Casimir bounds for Cr₇Ni₂ as a 9-site fragment of the face-centred cubic lattice

Sites 1, 2 are Ni²⁺ (s = 1); sites 3…9 are Cr³⁺ (s = 3/2). H = Σ J Sᵢ·Sⱼ over 14 bonds (model values, cm⁻¹):
J = 20 on 3–4, 3–5, 3–7, 4–6, 4–7, 5–6, 5–7, 6–7, 6–8, 7–9
J = −4 on 1–3, 1–4, 2–3, 2–5
Bound E₀, the lowest of its 147,456 energies, by splitting H into solvable pieces.

Bounds are rounded outwards (lower ones down, upper ones up). Gaps, the slack and its shares come from the printed numbers.

If H is a sum of pieces, E₀ is at least the sum of their lowest eigenvalues. S(A) sums the spins on the sites A, so S(A)² = Σ s(s+1) + 2Σ Sᵢ·Sⱼ. Two such spins of sizes a and b, coupled to c (written a ⊗ b → c), have S(A)·S(B) = [c(c+1) − a(a+1) − b(b+1)]/2. Images are under (1 2)(4 5).

Minimizing each bond, E₀ ≥ −4×4×1×(3/2) − 10×20×(3/2)×(3/2 + 1) = −774. That would need S₇·S(3,4,5,6,9) = −5×3.75 = −18.75, below its minimum −12.75.

A star is a site with some of its neighbours. A linear program shares the couplings among stars:
  20 S₇·S(4,5,6,9) ≥ −20×(3/2)×(6 + 1) = −210
  20 S₃·S(4,5,7) ≥ −20×(3/2)×(9/2 + 1) = −165
  20 S₆·S(4,5,8) ≥ −20×(3/2)×(9/2 + 1) = −165
  −4 S₁·S₃ ≥ −4×1×(3/2) = −6; likewise S₂·S₃
  −4 S₁·S₄ ≥ −4×1×(3/2) = −6; likewise S₂·S₅
So E₀ ≥ −210 − 165 − 165 − 2×6 − 2×6 = −564. No weights do better: ⟨Sᵢ·Sⱼ⟩ = 1.5 on 1–3, 1–4, 2–3, 2–5; −3 on 3–4, 3–5, 4–7, 5–7; −2.25 on 3–7, 4–6, 5–6, 6–7, 7–9; −3.75 on 6–8 obeys all such inequalities at this energy. But it makes S(3,4,7)² = 11.25 + 2×(−2×3 − 2.25) = −5.25, below its minimum 0.75.

Adding triangles:
  10 S₃·S(4,5) ≥ −10×(3/2)×(3 + 1) = −60
  5 S(3,4,7)² ≥ 5×(1/2)×(3/2) = 3.75; likewise S(3,5,7)²
  5 S(4,6,7)² ≥ 5×(1/2)×(3/2) = 3.75; likewise S(5,6,7)²
  10 S₆·S(4,8) ≥ −10×(3/2)×(3 + 1) = −60; likewise S₆·S(5,8)
  −4 S₁·S₃ ≥ −4×1×(3/2) = −6; likewise S₂·S₃
  −4 S₁·S₄ ≥ −4×1×(3/2) = −6; likewise S₂·S₅
  20 S₇·S₉ ≥ −20×(3/2)×(3/2 + 1) = −75
Pairs in several pieces get their full J: 2×10 = 20 on 3–4, 3–7, 4–6, 4–7, 6–7, 6–8 (and pairs equivalent by symmetry). Subtract the squares' s(s+1) terms, 60×3.75 = 225. So E₀ ≥ −60 + 2×3.75 + 2×3.75 − 2×60 − 2×6 − 2×6 − 75 − 225 = −489. Bicliques such as S(3,6)·S(4,5,7) gain nothing.

S(A)², S(B)² and S(A)·S(B) commute, so mixed pieces are solvable too, bonded or not:
  11.5 S(3,7)·S(4,5,9) + 10.65 S(3,7)² + 2.55 S(4,5,9)² is least at 2 ⊗ 9/2 → 5/2: 11.5×(−11) + 10.65×6 + 2.55×24.75 = 0.5125
  20 S₆·S(4,5,7,8) + 3 S(4,5,7,8)² is least at 3/2 ⊗ 5 → 7/2: 20×(−9) + 3×30 = −90
  −6 S₈·S(4,5,7) + 1.25 S(4,5,7)² is least at 3/2 ⊗ 7/2 → 5: −6×5.25 + 1.25×15.75 = −11.8125
  −4 S₁·S(3,4) + S(3,4)² is least at 1 ⊗ 2 → 3: −4×2 + 6 = −2 [2 images]
  −1.3 S₃·S(7,9) + 4.25 S(7,9)² is least at 3/2 ⊗ 0 → 3/2: −1.3×0 + 4.25×0 = 0
  −5.1 S₉·S(3,4) + 3.25 S(3,4)² is least at 3/2 ⊗ 1 → 5/2: −5.1×1.5 + 3.25×2 = −1.15 [2 images]
  −13.6 S₄·S₅ ≥ −13.6×(3/2)×(3/2) = −30.6
Pairs in several pieces get their full J: 11.5 + 6.5 + 2 = 20 on 3–4; 21.3 − 1.3 = 20 on 3–7; 11.5 − 1.3 − 2×5.1 = 0 on 3–9; 6 + 5.1 + 2.5 − 13.6 = 0 on 4–5; 11.5 + 6 + 2.5 = 20 on 4–7; 6 − 6 = 0 on 4–8, 7–8; 5.1 − 5.1 = 0 on 4–9; 11.5 + 8.5 = 20 on 7–9 (and pairs equivalent by symmetry). Subtract the squares' s(s+1) terms, 70.2×3.75 = 263.25. So E₀ ≥ 0.5125 − 90 − 11.8125 − 2×2 − 2×1.15 − 30.6 − 263.25 = −401.45.

Any state's mean energy bounds E₀ from above. A collinear state with 3, 6, 7 down frustrates 1–3, 2–3, 3–7, 6–7 and gives −8×45 − 2×6 + 2×6 + 2×45 = −270. In a coupled state Sᵢ acts as gᵢS(A) (projection theorem), with g = 1 at first. Joining A to B adds the energy K times the product S(A)·S(B), where K = Σ J gᵢgⱼ over the bonds between them:
  Align S(2,3,6) to 4: g = 1/4 for s = 1 and 3/8 for s = 3/2, inner bonds −4×1.5 = −6.
  Align S(4,5) to 3: g = 1/2.
  S(2,3,6) with S₈, 4 ⊗ 3/2 → 5/2: product (8.75 − 20 − 3.75)/2 = −7.5, K = 20×(3/8) = 7.5, energy −56.25; g scales by (20 − 7.5)/8.75 = 10/7 and −3/7.
  S(2,3,6,8) with S(4,5), 5/2 ⊗ 3 → 3/2: product (3.75 − 8.75 − 12)/2 = −8.5, K = −4×(5/14)×(1/2) + 4×20×(1/2)×(15/28) = 145/7, energy −2465/14; g scales by (8.75 − 8.5)/3.75 = 1/15 and 14/15.
  S(2…6,8) with S₉, 3/2 ⊗ 3/2 → 3: product (12 − 3.75 − 3.75)/2 = 2.25, K = 0, energy 0; g scales by 1/2 and 1/2.
  S(2…6,8,9) with S₇, 3 ⊗ 3/2 → 3/2: product (3.75 − 12 − 3.75)/2 = −6, K = 2×20×(1/56) + 2×20×(7/30) + 20×(1/2) = 421/21, energy −842/7; g scales by (12 − 6)/3.75 = 8/5 and −3/5.
  S₁ with S(2…9), 1 ⊗ 3/2 → 5/2: product (8.75 − 2 − 3.75)/2 = 1.5, K = −4×(1/35) − 4×(28/75) = −844/525, energy −422/175.
So E₀ ≤ −6 − 56.25 − 2465/14 − 842/7 − 422/175 < −361.01, with S = 5/2.

method | certified E₀ | relative gap to −377.13
14 bonds | ≥ −774.00 | 105%
+ 87 stars | ≥ −564.00 | 50%
+ 6 triangles | ≥ −489.00 | 30%
+ 9 bicliques | ≥ −489.00 | 30%
9 pieces as above | ≥ −401.45 | 6.4%
best mixed pieces found (0.9 s) | ≥ −400.36 | 6.2%
SDP, ⟨O†O⟩ ≥ 0 for O linear in the spins (24 moments, <0.1 s) | ≥ −500.00 | 33%
SDP, O quadratic (402 moments, 0.3 s) | ≥ −382.46 | 1.4%
collinear | ≤ −270.00 | 28%
coupled | ≤ −361.01 | 4.3%
matrix-product state (80 multiplets kept, S = 7/2, 1 s) | ≤ −377.13 | 0

Uncertified ⟨Sᵢ·Sⱼ⟩, averaged over images, in the matrix-product state (coupled state in brackets): −0.07 (0.77) on 1–3, 0.66 (−0.48) on 1–4, −2.65 (−2.28) on 3–4, −0.22 (−0.11) on 3–7, −2.34 (−2.28) on 4–6, −0.96 (−1.40) on 4–7, −0.28 (−0.11) on 6–7, −2.98 (−2.81) on 6–8, −3.25 (−3.00) on 7–9. The last split's slack, −377.13 + 401.45 = 24.32, divides among its pieces by how far their means in that state (from unrounded correlations) exceed their minima:
piece | mean | minimum | share with images
−5.1 S₉·S(3,4) + 3.25 S(3,4)² | 2.3 | −1.15 | 28%
11.5 S(3,7)·S(4,5,9) + 10.65 S(3,7)² + 2.55 S(4,5,9)² | 5.2 | 0.5125 | 19%
−1.3 S₃·S(7,9) + 4.25 S(7,9)² | 4.05 | 0 | 17%
−4 S₁·S(3,4) + S(3,4)² | −0.15 | −2 | 15%
20 S₆·S(4,5,7,8) + 3 S(4,5,7,8)² | −86.8 | −90 | 13%
−6 S₈·S(4,5,7) + 1.25 S(4,5,7)² | −10.0 | −11.8125 | 7%
−13.6 S₄·S₅ | −30.59 | −30.6 | <0.5%
Rounding makes the shares total 99%.